A strict-correlation bound on the ground state of two electrons hopping on 11 sites of a square lattice

A finite lattice model has two spin-½ electrons, at most two per site. The sites are A (1,0), B (2,0), C (3,0), D (0,1), E (1,1), F (2,1), G (0,2), H (1,2), J (2,2), K (3,2), L (1,3):

    A B C
  D E F
  G H J K
    L

The gate-screened pair energy 120(1/r − 1/√(r² + 4)) is rounded to w = 66, 36, 18, 14, 8, 7, 6, 4 at squared distances r² = 1, 2, 4, 5, 8, 9, 10, 13. A pair on one site has w = 130. A uniform field, adding 13 per unit of the first coordinate, gives the rounded site energies v = A 13, B 26, C 39, D 0, E 13, F 26, G 0, H 13, J 26, K 39, L 13. With n_i counting the particles on site i, the Hamiltonian is Ĥ = T + Σ v_i n_i + W, where W is the total repulsion and T hops with amplitude −t = −30 along the bonds AB, AE, BC, BF, DE, DG, EF, EH, FJ, GH, HJ, HL, JK. E₀ is its lowest eigenvalue.

Bounds are rounded outwards (lower ones down, upper ones up). Gaps come from the printed numbers.

The pair energies are
    A   B   C   D   E   F   G   H   J   K   L
A 130  66  18  36  66  36  14  18  14   8   7
B     130  66  14  36  66   8  14  18  14   6
C         130   6  14  36   4   8  14  18   4
D             130  66  18  66  36  14   6  14
E                 130  66  36  66  36  14  18
F                     130  14  36  66  36  14
G                         130  66  18   7  36
H                             130  66  18  66
J                                 130  66  36
K                                     130  14
L                                         130

Upper bounds. Without hopping, a best configuration (list of occupied sites) is AG, with repulsion 14 and site energy 13, so E₀ ≤ 27. A trial vector from diagonalizing 121 states of least |S_z| gives E₀ ≤ −94.34, with ⟨n⟩ = A 0.18, B 0.19, C 0.03, D 0.24, E 0.31, F 0.21, G 0.27, H 0.32, J 0.16, K 0.02, L 0.08 (rounding makes them total 2.01). Gaps are relative to the 121.34 that hopping gains.

Lower bounds. For any potential u, Ĥ = (T + Σ (v_i + u_i) n_i) + (W − Σ u_i n_i). The first part describes free fermions, and is at least the sum of its lowest filled levels, which are rounded down here. The second is classical, and is at least its minimum over the 66 configurations.
1. Take u = 0. The filled levels sum to −2·69.87 = −139.74. The classical minimum is 4, at CG (tied with CL). So E₀ ≥ −135.74 (gap 34%).
2. Take u = −v, which leaves bare hopping. The filled levels sum to −2·84.11 = −168.22. The classical minimum is 14 + 13 = 27, at AG (tied with DL). So E₀ ≥ −141.22 (gap 39%).
3. Take the mean field of the trial occupations, Σ_{j≠i} w_ij ⟨n_j⟩ + 65⟨n_i⟩, rounded and shifted: u = (36, 27, 0, 44, 69, 48, 41, 60, 37, 1, 18). The filled levels sum to −2·21.87 = −43.74. The classical minimum is 18 − 96 = −78, at AH. So E₀ ≥ −121.74 (gap 23%).
4. Maximize over u, which is Kohn–Sham theory with the strictly correlated functional, and round: u = (14, 10, 0, 26, 48, 26, 22, 38, 22, 0, 4). The filled levels sum to −2·40.79 = −81.58. The classical minimum is 18 − 52 = −34, at AH (tied with 9 others). So E₀ ≥ −115.58 (gap 18%).

Before u is rounded, mixtures of the free ground states and of the classical minima share one density, A 0.18, B 0.16, C 0.02, D 0.24, E 0.33, F 0.20, G 0.26, H 0.34, J 0.16, K 0.02, L 0.09 (uncertified). The determinant of the filled levels is itself a trial state, with energy at most −85.3. The gap of 21.24 has two sources: the trial vector lies 5.72 above step 4's sum of levels and 15.52 above its classical minimum. Eight of the vector's likeliest configurations are
configuration | repulsion W | Σu | W − Σu above its minimum | probability
EH | 66 | 86 | 14 | 0.059
EG | 36 | 70 | 0 | 0.054
AH | 18 | 52 | 0 | 0.052
FG | 14 | 48 | 0 | 0.052
BH | 14 | 48 | 0 | 0.052
BG | 8 | 32 | 10 | 0.046
FH | 36 | 64 | 6 | 0.044
AG | 14 | 36 | 12 | 0.041

Changing the hopping, with u optimized anew and each gap relative to that hopping's gain:
t | E₀ ≥, with u = 0 | E₀ ≥, best u | E₀ ≤ | gap
1 | 1.8 | 25.691 | 26.707 | 347%
5 | −10.0 | 14.41 | 19.56 | 69%
15 | −55.5 | −34.88 | −19.87 | 32%
30 | −135.8 | −115.58 | −94.34 | 18%
50 | −246.3 | −225.57 | −201.39 | 11%
100 | −525.5 | −504.18 | −477.44 | 5.3%